Local energies of the spin-½ compass two-leg ladder with a field along z

Each cell n ∈ ℤ has spins aₙ and bₙ of length ½ (ħ = 1), and

H = Σₙ [aˣₙaˣₙ₊₁ + bˣₙbˣₙ₊₁ + aᶻₙbᶻₙ − 1.5 (aᶻₙ + bᶻₙ)].

Bound the ground-state energy per cell, e, by Barta's inequality with Jastrow functions.

Bounds are rounded outwards (lower ones down, upper ones and ⟨H⟩ up). Gaps come from the printed bounds.

Turning a₁, b₁, a₃, b₃, … by π about z leaves no positive off-diagonal element. The ground state is then nonnegative, so for any ψ > 0, e is an average of the local energy Hψ/ψ per cell over configurations, and at least its minimum. A pattern lists the sites in the order a₁, b₁, a₂, … and repeats.

For ψ = 1 the local energy is −1.75 on ↑↑, −0.75 on ↑↓, 1.25 on ↓↓, −1.25 on ↑↑↑↓ and −17/12 on ↑↑↑↑↑↓, and a search of all patterns finds nothing lower than −1.75.

For ψ = Πₙ u^(aᶻₙ + bᶻₙ), lowering aᶻₙ and lowering aᶻₙ₊₁ multiplies ψ by u⁻²; lowering aᶻₙ and raising aᶻₙ₊₁, by 1; lowering bᶻₙ and lowering bᶻₙ₊₁, by u⁻²; lowering bᶻₙ and raising bᶻₙ₊₁, by 1.

pattern | local energy | at u = 2
↑↑ | −1.25 − 0.5u⁻² | −1.3750
↑↓ | −0.25 − 0.25(u⁻² + u²) | −1.3125
↓↓ | 1.75 − 0.5u² | −0.2500
↑↑↑↓ | −1 − 0.25u⁻² | −1.0625
↑↑↑↑↑↓ | −13/12 − (1/3)u⁻² | −1.1667

Each piece of the local energy depends on at most three consecutive spins, so a configuration is a path through overlapping words, and the lowest is a cycle. The table shows a few, including the lowest from a search of them all, the pattern ↑↑, so e ≥ −1.375.

For ψ = Πₙ u^(aᶻₙ + bᶻₙ) v^(2 aᶻₙbᶻₙ) w^(2 (aᶻₙaᶻₙ₊₁ + bᶻₙbᶻₙ₊₁)), lowering aᶻₙ and lowering aᶻₙ₊₁ multiplies ψ by u⁻² v^(−2bᶻₙ − 2bᶻₙ₊₁) w^(−2aᶻₙ₋₁ − 2aᶻₙ₊₂); lowering aᶻₙ and raising aᶻₙ₊₁, by v^(−2bᶻₙ + 2bᶻₙ₊₁) w^(−2aᶻₙ₋₁ + 2aᶻₙ₊₂); lowering bᶻₙ and lowering bᶻₙ₊₁, by u⁻² v^(−2aᶻₙ − 2aᶻₙ₊₁) w^(−2bᶻₙ₋₁ − 2bᶻₙ₊₂); lowering bᶻₙ and raising bᶻₙ₊₁, by v^(−2aᶻₙ + 2aᶻₙ₊₁) w^(−2bᶻₙ₋₁ + 2bᶻₙ₊₂).

pattern | local energy | at u = 25/13, v = 19/21, w = 25/17
↑↑ | −1.25 − 0.5u⁻²v⁻²w⁻² | −1.3264
↑↓ | −0.25 − 0.25(u⁻²v²w⁻² + u²v²w⁻²) | −0.6255
↓↓ | 1.75 − 0.5u²v⁻²w⁻² | 0.7055
↑↑↑↓ | −0.75 − 0.25(u⁻²w⁻² + w²) | −1.3219
↑↑↑↓↑↓ | −0.75 − (1/6)u⁻²w⁻² − (1/12)(u⁻²v²w⁻² + u²v²w²) | −1.3250

With words of seven spins, the search finds no cycle below the pattern ↑↑, so e ≥ −1.3264.

A matrix-product state of bond dimension 32 gives e ≤ −1.3127. Each row below optimizes one factor for every product of z components of its type. Distances count places in the order above. The factors printed above were simplified, so a row of the same type can do better. A gap is the distance to −1.3127 as a fraction of |e| ≈ 1.3127.

products | factors | e ≥ | gap | some lowest patterns | ⟨H⟩ in ψ | time
one site | 2 | −1.369 | 4.3% | ↑↑, ↑↓, ↓↑ | −1.140 | 0.01 s
pairs, distance ≤ 1 | 4 | −1.367 | 4.1% | ↑↑, ↑↓, ↓↑ | −1.157 | 0.01 s
pairs, distance ≤ 2 | 6 | −1.3261 | 1.0% | ↑↑, ↑↑↑↓, ↑↑↓↑ | −1.249 | 0.03 s
pairs, distance ≤ 3 | 8 | −1.326 | 1.0% | ↑↑, ↑↑↑↓, ↑↑↓↑ | −1.249 | 0.02 s
pairs, distance ≤ 4 | 10 | −1.3219 | 0.70% | ↑↑, ↑↑↑↓↑↓, ↑↑↓↑↓↑ | −1.249 | 0.07 s
pairs, distance ≤ 5 | 12 | −1.3219 | 0.70% | ↑↑, ↑↑↑↓↑↓, ↑↑↓↑↓↑ | −1.249 | 0.2 s
pairs, distance ≤ 6 | 14 | −1.3195 | 0.52% | ↑↑, ↑↑↑↑↑↑↑↓↑↓, ↑↑↑↑↑↑↓↑↓↑ | not computed | 2 s
degree ≤ 4, distance ≤ 2 | 8 | −1.326 | 1.0% | ↑↑, ↑↑↑↓, ↑↑↓↑ | −1.249 | 0.06 s
degree ≤ 4, distance ≤ 3 | 16 | −1.326 | 1.0% | ↑↑, ↑↑↑↓↑↓, ↑↑↓↑↓↑ | −1.250 | 0.1 s

So local energies and that state give −1.3195 ≤ e ≤ −1.3127. The lower bound comes from the optimized factors of the row “pairs, distance ≤ 6”, by a separate certificate that is not printed. For comparison, locally translation-invariant density matrices on eight spins give e ≥ −1.3169 (1 s), a gap of 0.0042, which is 1.6 times narrower than the 0.0068 of local energies. Altogether, with those density matrices, −1.3169 ≤ e ≤ −1.3127.